Entropy of the lattice gas with at most two particles to a bond on the dice lattice

The infinite dice lattice has sites A, B and C in each cell (x,y). The bonds are A–B, A–B(−1,0), A–B(0,−1), B–C, B–C(−1,0), B–C(0,−1) and their translates, where a bare letter means cell 0. Each site holds n = 0 to 2 particles, and cᵢⱼ is 1 if nᵢ + nⱼ > 2 and otherwise 0. The Boltzmann weight has a factor (1 − cᵢⱼ) for each bond. Z sums these weights on a box of N sites with free boundaries. Bound p = lim (ln Z)/N, the entropy per site.

Bounds are rounded outwards (lower ones down, upper ones up). Gaps and percentages come from the printed numbers.

Give the states 0, 1, 2 independent probabilities (1/3, 1/3, 1/3) on A and C; (1, 0, 0) on B, which breaks no exclusion. No state has an entropy above p, so p ≥ 0.7324.

Order the sites by y, then x, then letter, and write the weight as a product of one factor W per site, which depends on that site and on a few earlier ones, its shield. Summing over the last site turns its W into a number R(shield), and so on backwards, so each site multiplies Z by between min R and max R. Moving a positive factor from some sites in one W to their translates in another leaves p unchanged, and can make R more even. Each site is numbered 0, and its shield 1, 2, … is the first k of its list, but always includes those before the semicolon, with which it interacts.
A: B(−1,0), B(0,−1); C(−1,0), C(0,−1), B(1,−1), C(1,−1), B(2,−1), C(2,−1)
B: A, C(−1,0), C(0,−1); B(1,−1), C(1,−1), B(2,−1), B(−1,0), C(2,−1)
C: B; C(1,−1), B(2,−1), B(1,−1), C(2,−1), C(−1,0), B(3,−1), B(−1,0)
States that break an exclusion within the shield cannot occur, and are left out.

With nothing moved, only the sites that interact with site 0 matter.
A: W = (1 − c₀₁)(1 − c₀₂), so R(00) = 3, R(01) = R(10) = R(11) = 2, and otherwise R = 1.
B: W = (1 − c₀₁)(1 − c₀₂)(1 − c₀₃), so R(000) = 3, R(001) = R(010) = R(011) = R(100) = R(101) = R(110) = R(111) = 2, and otherwise R = 1.
C: W = (1 − c₀₁), so R(0) = 3, R(1) = 2, R(2) = 1.
Hence 1 × 1 × 1 ≤ e^(3p) ≤ 3 × 3 × 3, and 0.000 ≤ p ≤ 1.099.

At k = 1, move factors from 2 of A to 0 of B; 1 of C to 0 of B and 1 of A to 0 of B.
A: W = (1 − c₀₁)(1 − c₀₂) · (4/3)^n₂ · (7/6)^(n₁²), so R(00) = 3.000, R(01) = 2.667, R(02) = 1.778, R(10) = 2.333, R(11) = 3.111, R(12) = 2.074, R(20) = 1.853, R(21) = 2.470, R(22) = 3.294.
B: W = (1 − c₀₁)(1 − c₀₂)(1 − c₀₃) · (3/4)^n₀ · (7/9)^n₀ · (6/7)^(2n₀²), so R(000) = 1 + 0.429 + 0.099 = 1.528, R(001) = R(010) = R(011) = R(100) = R(101) = R(110) = R(111) = 1 + 0.429 = 1.429, and otherwise R = 1.000.
C: W = (1 − c₀₁) · (9/7)^n₁ · (7/6)^(n₁²), so R(0) = R(1) = 3, R(2) = 49/16.
Hence, rounding outwards, 1.777 × 1.000 × 3 ≤ e^(3p) ≤ 3.294 × 1.528 × 49/16, and 0.557 ≤ p ≤ 0.912.

At k = 4, move factors from 1 of A to 0 of B; 2 of A to 0 of B; 1 of B to 0 of A; 2 of B to 0 of C; 3 of B to 0 of C; 1 of C to 0 of B and 1,2 of A to 0,4 of B.
A: With the exclusion already obeyed on 1–3 and 2–4, W = (1 − c₀₁)(1 − c₀₂) · (9/7)^(−n₁n₂ + n₁² + n₂²) · (15/16)^(n₀²). The 36 sums run from R(1200) = 2.125 to R(0200) = 2.733.
B: With the exclusion already obeyed on 3–4, W = (1 − c₀₁)(1 − c₀₂)(1 − c₀₃) · (7/9)^(−n₀n₄ + 2n₀²) · (16/15)^(n₁² + n₂² + n₃²) · (4/5)^(n₀²). The 54 sums run from R(0020) = 1.295 to R(2220) = 2.169.
C: With the exclusion already obeyed on 2–3 and 2–4, W = (1 − c₀₁) · (15/16)^(2n₀²) · (5/4)^(n₁²). The 42 sums run from R(1000) = 1.250 + 1.099 = 2.349 to R(0000) = 1 + 0.879 + 0.597 = 2.476.
Hence, rounding outwards, 2.125 × 1.294 × 2.348 ≤ e^(3p) ≤ 2.733 × 2.170 × 2.476, and 0.621 ≤ p ≤ 0.896.

Next, arbitrary moved factors are optimized for each side separately, the lower one by a local search. The upper bound is then the Markov entropy decomposition, which replaces the entropy per site by that of a site given its shield. Gaps are relative to Δ ≈ 0.775, the midpoint of the best bounds.
k | shield states | p ≥ | p ≤ | gap/Δ | time
1 | 39 | 0.755 | 0.838 | 11% | 0.3 s
2 | 45 | 0.756 | 0.818 | 8.0% | 0.4 s
3 | 63 | 0.760 | 0.811 | 6.6% | 0.4 s
4 | 132 | 0.765 | 0.779 | 1.8% | 0.6 s
5 | 303 | 0.766 | 0.779 | 1.7% | 0.8 s
6 | 651 | 0.7731 | 0.7762 | 0.40% | 1 s
7 | 1,274 | 0.7735 | 0.7755 | 0.26% | 5 s
8 | 2,902 | 0.7741 | 0.7754 | 0.17% | 26 s

Adding C(1,−1) for A, B(2,−1) for B and C(−1,0) for C at k = 6 divides the gap by 4.2. The Bethe approximation, 0.7720, lies 0.27% of Δ below the best lower bound. At k = 5, the upper bound is 1.099 with nothing moved, 0.838 with one-site factors, 0.784 with pairs and 0.779 with triples, as with all factors.

The local distribution that attains the k = 8 upper bound has, uncertified, ⟨nᵢ⟩ = 0.591, against 0.667 in the product state. With an added weight w^(nᵢ) for each site, w = 20/21 gives p ≤ 0.7470 and w = 21/20 gives p ≤ 0.8047. As p is convex in ln w, with slope ⟨nᵢ⟩, chords to p ≥ 0.7741 prove 0.555 ≤ ⟨nᵢ⟩ ≤ 0.628, averaged over sites.